Sharing the field among bonds: the XYZ model in a field on an infinite decorated chain of three sites per cell

Each site has a spin ½ with Pauli matrices X, Y, Z, and a string is a product of these. H is the sum of h over all shifts of the site numbers by multiples of 3. Enclose the ground-state energy per cell, e₀, for
  (a) h = −5X₁X₃ + Y₁Y₃ − 4X₂X₃ + Y₂Y₃ − Z₂Z₃ − 3X₂X₄ − Y₂Y₄ + Z₂Z₄ − 3X₃X₅ − Y₃Y₅ + Z₃Z₅ − 8Z₁ − 8Z₂ − 2Z₃
  (b) h = −5X₁X₃ − 2Y₁Y₃ − Z₁Z₃ − 4X₂X₃ − Y₂Y₃ + 2Z₂Z₃ − 2X₂X₄ − Y₂Y₄ − Z₂Z₄ − 5X₃X₅ − Y₃Y₅ − Z₃Z₅ − 3Z₁ − 6Z₂ − 3Z₃
  (c) h = −4X₁X₃ − Y₁Y₃ − Z₁Z₃ − 5X₂X₃ − 2Y₂Y₃ − 4X₂X₄ − Y₂Y₄ − 4X₃X₅ − 8Z₁ − 2Z₂ − 2Z₃

Bounds are rounded outwards (lower ones down, upper ones up). Percentages come from the rounded numbers as printed.

(a) Giving each term its own lowest eigenvalue, e₀ ≥ −40. On one bond, ZZ = q = ±1 is conserved, so YY = −qXX and the second Z is q times the first. That leaves two anticommuting strings, so xXX + yYY + zZZ with fields −b and −b′ has the lowest level qz − √((x − qy)² + (b + qb′)²), listed below for q = 1 and then −1. Each site's field may be divided among its bonds so as to raise the total. Split h, up to shifts, into the left sides of
  −5X₁X₃ + Y₁Y₃ − 5Z₁ + Z₃ ≥ min(−√(6² + 4²), −√(4² + 6²)) = −2√13
  −4X₂X₃ + Y₂Y₃ − Z₂Z₃ − 3Z₂ ≥ min(−1 − √(5² + 3²), 1 − √(3² + 3²)) = −1 − √34
  −3X₂X₄ − Y₂Y₄ + Z₂Z₄ − (5/2)Z₂ − 3Z₄ ≥ min(1 − √(2² + (11/2)²), −1 − √(4² + (1/2)²)) = −1 − √65/2
  −3X₃X₅ − Y₃Y₅ + Z₃Z₅ − 3Z₃ − (5/2)Z₅ ≥ −1 − √65/2
So e₀ ≥ −3 − 2√13 − √34 − √65 ≥ −24.1044.

For an upper bound, take the state (unnormalized, with Z = 1 on ↑), repeated every three sites:
  6|↑↑↑⟩ − 3|↑↑↓⟩ − 2|↑↓↑⟩ + 2|↑↓↓⟩ − 2|↓↑↑⟩ + 2|↓↑↓⟩ + |↓↓↑⟩ − |↓↓↓⟩ on sites 1, 2 and 3, with ⟨X₁⟩ = ⟨X₂⟩ = −44/63, ⟨Y₁⟩ = ⟨Y₂⟩ = ⟨Y₃⟩ = 0, ⟨Z₁⟩ = ⟨Z₂⟩ = 43/63, ⟨X₃⟩ = −6/7, ⟨Z₃⟩ = ⟨Z₂Z₃⟩ = 3/7, ⟨X₁X₃⟩ = ⟨X₂X₃⟩ = 44/63, ⟨Y₁Y₃⟩ = ⟨Y₂Y₃⟩ = −4/21
A term's mean is the product of its parts' means in the blocks. This gives ⟨h⟩ = −5·(44/63) − 4/21 − 4·(44/63) − 4/21 − 3/7 − 3·(−44/63)·(−44/63) + (43/63)·(43/63) − 3·(−6/7)·(−44/63) + (3/7)·(43/63) − 8·(43/63) − 8·(43/63) − 2·(3/7) ≤ −21.3738.

Hence −24.1044 ≤ e₀ ≤ −21.3738, a gap of 13% of the trial energy's depth below the spectrum's mean (at 0). A ring of 12 sites gives −21.599 (uncertified).

(b) Term by term, e₀ ≥ −38. Split h, up to shifts, into the left sides of
  −5X₁X₃ − 2Y₁Y₃ − Z₁Z₃ − (5/2)Z₁ − (1/2)Z₃ ≥ min(−1 − √(3² + 3²), 1 − √(7² + 2²)) = 1 − √53
  −4X₂X₃ − Y₂Y₃ + 2Z₂Z₃ − (9/2)Z₂ − 3Z₃ ≥ min(2 − √(3² + (15/2)²), −2 − √(5² + (3/2)²)) = −2 − √109/2
  −2X₂X₄ − Y₂Y₄ − Z₂Z₄ − (1/2)Z₄ ≥ min(−1 − √(1² + (1/2)²), 1 − √(3² + (1/2)²)) = −1 − √5/2
  −5X₃X₅ − Y₃Y₅ − Z₃Z₅ + (1/2)Z₃ − (3/2)Z₅ ≥ min(−1 − √(4² + 1²), 1 − √(6² + 2²)) = 1 − 2√10
So e₀ ≥ −1 − √5/2 − 2√10 − √53 − √109/2 ≥ −20.9429.

For an upper bound, take the state, repeated every three sites:
  4|↑↑↑⟩ − 4|↑↑↓⟩ − 3|↑↓↑⟩ + 2|↑↓↓⟩ − 3|↓↑↑⟩ + 2|↓↑↓⟩ + 2|↓↓↑⟩ − |↓↓↓⟩ on sites 1, 2 and 3, with ⟨X₁⟩ = ⟨X₂⟩ = −8/9, ⟨Y₁⟩ = ⟨Y₂⟩ = ⟨Y₃⟩ = 0, ⟨Z₁⟩ = ⟨Z₂⟩ = 3/7, ⟨X₃⟩ = −20/21, ⟨Z₃⟩ = 13/63, ⟨X₁X₃⟩ = ⟨X₂X₃⟩ = 6/7, ⟨Y₁Y₃⟩ = ⟨Y₂Y₃⟩ = 10/63, ⟨Z₁Z₃⟩ = ⟨Z₂Z₃⟩ = −1/21
This gives ⟨h⟩ = −5·(6/7) − 2·(10/63) + 1/21 − 4·(6/7) − 10/63 + 2·(−1/21) − 2·(−8/9)·(−8/9) − (3/7)·(3/7) − 5·(−20/21)·(−8/9) − (13/63)·(3/7) − 3·(3/7) − 6·(3/7) − 3·(13/63) ≤ −18.7994.

Hence −20.9429 ≤ e₀ ≤ −18.7994, a gap of 11% of the trial energy's depth below the spectrum's mean (at 0). A ring of 12 sites gives −18.910.

(c) Term by term, e₀ ≥ −34. Split h, up to shifts, into the left sides of
  −4X₁X₃ − Y₁Y₃ − Z₁Z₃ − 4Z₁ + (1/2)Z₃ ≥ min(−1 − √(3² + (7/2)²), 1 − √(5² + (9/2)²)) = 1 − √181/2
  −5X₂X₃ − 2Y₂Y₃ − Z₂ − (3/2)Z₃ ≥ min(−√(3² + (5/2)²), −√(7² + (1/2)²)) = −√197/2
  −4X₂X₄ − Y₂Y₄ − Z₂ − 4Z₄ ≥ min(−√(3² + 5²), −√(5² + 3²)) = −√34
  −4X₃X₅ − Z₃ ≥ min(−√(4² + 1²), −√(4² + 1²)) = −√17
So e₀ ≥ 1 − √17 − √34 − √181/2 − √197/2 ≥ −22.6988.

For an upper bound, take these blocks side by side, repeated every three sites:
  5|↑⟩ − 2|↓⟩ on site 1, with ⟨X₁⟩ = −20/29, ⟨Y₁⟩ = 0, ⟨Z₁⟩ = 21/29
  3|↑↑⟩ − 3|↑↓⟩ − 3|↓↑⟩ + 2|↓↓⟩ on sites 2 and 3, with ⟨X₂⟩ = ⟨X₃⟩ = −30/31, ⟨Y₂⟩ = ⟨Y₃⟩ = 0, ⟨Z₂⟩ = ⟨Z₃⟩ = 5/31, ⟨X₂X₃⟩ = 30/31, ⟨Y₂Y₃⟩ = 6/31
This gives ⟨h⟩ = −4·(−20/29)·(−30/31) − (21/29)·(5/31) − 5·(30/31) − 2·(6/31) − 4·(−30/31)·(−20/29) − 4·(−30/31)·(−30/31) − 8·(21/29) − 2·(5/31) − 2·(5/31) ≤ −20.8662.

Hence −22.6988 ≤ e₀ ≤ −20.8662, a gap of 8.8% of the trial energy's depth below the spectrum's mean (at 0). A ring of 12 sites gives −20.934.